The best order of 6 unequal line charges in a linear harmonic trap

6 classical particles move on the x axis: 3 of kind A (charge q = 2, trap energy x²), 1 of kind B (charge q = 3, trap energy 1.5x²), 1 of kind C (charge q = 4, trap energy 2x²) and 1 of kind D (charge q = 9, trap energy 4.5x²). A pair at distance r adds −qq′ ln r. Find the order in the ground state, and enclose its energy E₀.

Bounds, including the cost of other orders, are rounded outwards (lower ones down, upper ones up), and the closest rival's energy down and its slack up. Percentages come from the printed bounds.

Clusters first. Write each trap energy as kx²/2. The k total 22, so Lagrange's identity bounds the trap energy below by Σ_pairs kk′r²/44, and each pair can be minimized alone.
pair | number | energy | best r | minimum
AA | 3 | (1/11)r² − 4 ln r | 4.69 | −4.1821
AB | 3 | (3/22)r² − 6 ln r | 4.69 | −6.2731
AC | 3 | (2/11)r² − 8 ln r | 4.69 | −8.3642
AD | 3 | (9/22)r² − 18 ln r | 4.69 | −18.8194
BC | 1 | (3/11)r² − 12 ln r | 4.69 | −12.5463
BD | 1 | (27/44)r² − 27 ln r | 4.69 | −28.2291
CD | 1 | (9/11)r² − 36 ln r | 4.69 | −37.6388
So E₀ ≥ −191.34. The sum of a triple's three such pair energies has the minimum (certified as below) AAA −11.160 (×1), ABA −15.024 (×3), ACA −18.983 (×3), ADA −39.346 (×3), ACB −24.546 (×3), ADB −49.809 (×3), ADC −60.371 (×3), BDC −72.071 (×1). Each pair lies in 4 triples, and dividing the total by 4 gives E₀ ≥ −176.87. The 15 clusters of 4, divided by 6, give −165.41. The 6 clusters of 5, divided by 4, give −157.37.

In a fixed order each pair energy is convex in x′ − x, so it lies above its tangent at trial positions, a constant force qq′/r. The particles then decouple. With G the net force on one from the others, minimizing kx²/2 − Gx gives E ≥ E_trial − Σ (kx − G)²/(2k) for that whole order. Take AACDBA at −5.03, −3.71, −2.12, 0.66, 3.35, 4.96. For each later particle, a row gives the distance, the pair energy and the force on that particle.
A₁ | 1.32, −1.110527, 3.0303 | 2.91, −8.545225, 2.7491 | 5.69, −31.296784, 3.1634 | 8.38, −12.755087, 0.716 | 9.99, −9.206338, 0.4004
A₂ | 1.59, −3.709872, 5.0314 | 4.37, −26.545734, 4.119 | 7.06, −11.72667, 0.8499 | 8.67, −8.639475, 0.4614
C₃ | 2.78, −36.808233, 12.9496 | 5.47, −20.391343, 2.1938 | 7.08, −15.658191, 1.1299
D₄ | 2.69, −26.717612, 10.0372 | 4.3, −26.25507, 4.186
B₅ | 1.61, −2.857405, 3.7267
particle | G | kx | slack
A₁ | −10.0592 | −10.06 | 1.60×10⁻⁷
A₂ | −7.4314 | −7.42 | 3.25×10⁻⁵
C₃ | −8.4928 | −8.48 | 2.05×10⁻⁵
D₄ | 6.0088 | 5.94 | 0.000263
B₅ | 10.0702 | 10.05 | 6.80×10⁻⁵
A₆ | 9.9044 | 9.92 | 6.08×10⁻⁵
The rows' pair energies sum to −62.913961 − 50.621751 − 72.857767 − 52.972682 − 2.857405, and the trap adds 91.449350. The minimum for AACDBA is therefore in [−150.77467, −150.77421].

trial for AACDBA | lower | upper | gap/(Σ_pairs qq′)
equal spacing 2 from −5.3, matched to the equilibrium | −170 | −143 | 15%
equilibrium rounded to 0.1 | −150.782 | −150.759 | 0.013%
equilibrium rounded to 0.01 | −150.77467 | −150.77421 | 0.00025%
equilibrium rounded to 0.001 | −150.774424 | −150.774399 | 1.4×10⁻⁵%
Here Σ_pairs qq′ = 183. Measured from the final upper bound, the cluster bounds leave 22%, 14%, 8.0% and 3.6%.

The closest rival, AABDCA, taken at −5.03, −3.72, −2.33, 0.24, 3.12, 4.95, has the unbalanced forces −0.014, 0.0005, −0.003, −0.015, 0.001, −0.02, so it can't go below its energy less its slack, −150.7525 − 0.0002 = −150.7527. Certifying all 60 orders (up to reflection) at their equilibria, in interval arithmetic, took 0.09 s. The table has the lowest 14 and the highest two.
rank | order | spacings | E, at least
1 | AACDBA | 1.32, 1.59, 2.78, 2.69, 1.61 | −150.774406
2 | AABDCA | 1.31, 1.39, 2.57, 2.88, 1.83 | −150.7526
3 | ABADCA | 1.56, 1.38, 2.32, 2.88, 1.83 | −150.7124
4 | ABDACA | 1.61, 2.69, 2.31, 1.56, 1.79 | −150.661
5 | AADCBA | 1.37, 2.48, 2.77, 1.79, 1.56 | −150.634
6 | AAADCB | 1.31, 1.18, 2.34, 2.83, 1.98 | −150.603
7 | AACDAB | 1.32, 1.59, 2.78, 2.42, 1.54 | −150.598
8 | AADBCA | 1.37, 2.48, 2.54, 1.77, 1.79 | −150.546
9 | ACADAB | 1.79, 1.56, 2.31, 2.41, 1.54 | −150.483
10 | ACDAAB | 1.83, 2.88, 2.30, 1.14, 1.47 | −150.476
11 | AADCAB | 1.37, 2.48, 2.76, 1.54, 1.48 | −150.412
12 | AABDAC | 1.31, 1.39, 2.57, 2.38, 1.70 | −150.349
13 | AADACB | 1.37, 2.48, 2.29, 1.52, 1.94 | −150.345
14 | AAADBC | 1.31, 1.18, 2.34, 2.59, 1.92 | −150.343
59 | CAAABD | 1.58, 1.04, 1.01, 1.22, 2.56 | −146.65
60 | CBAAAD | 1.83, 1.24, 1.00, 1.03, 2.30 | −146.64
The first equilibrium's energy is at most −150.774405. So −150.774406 ≤ E₀ ≤ −150.774405, and the ground state is AACDBA. Any inequivalent order costs at least 0.021 more, about 0.011% of Σ_pairs qq′.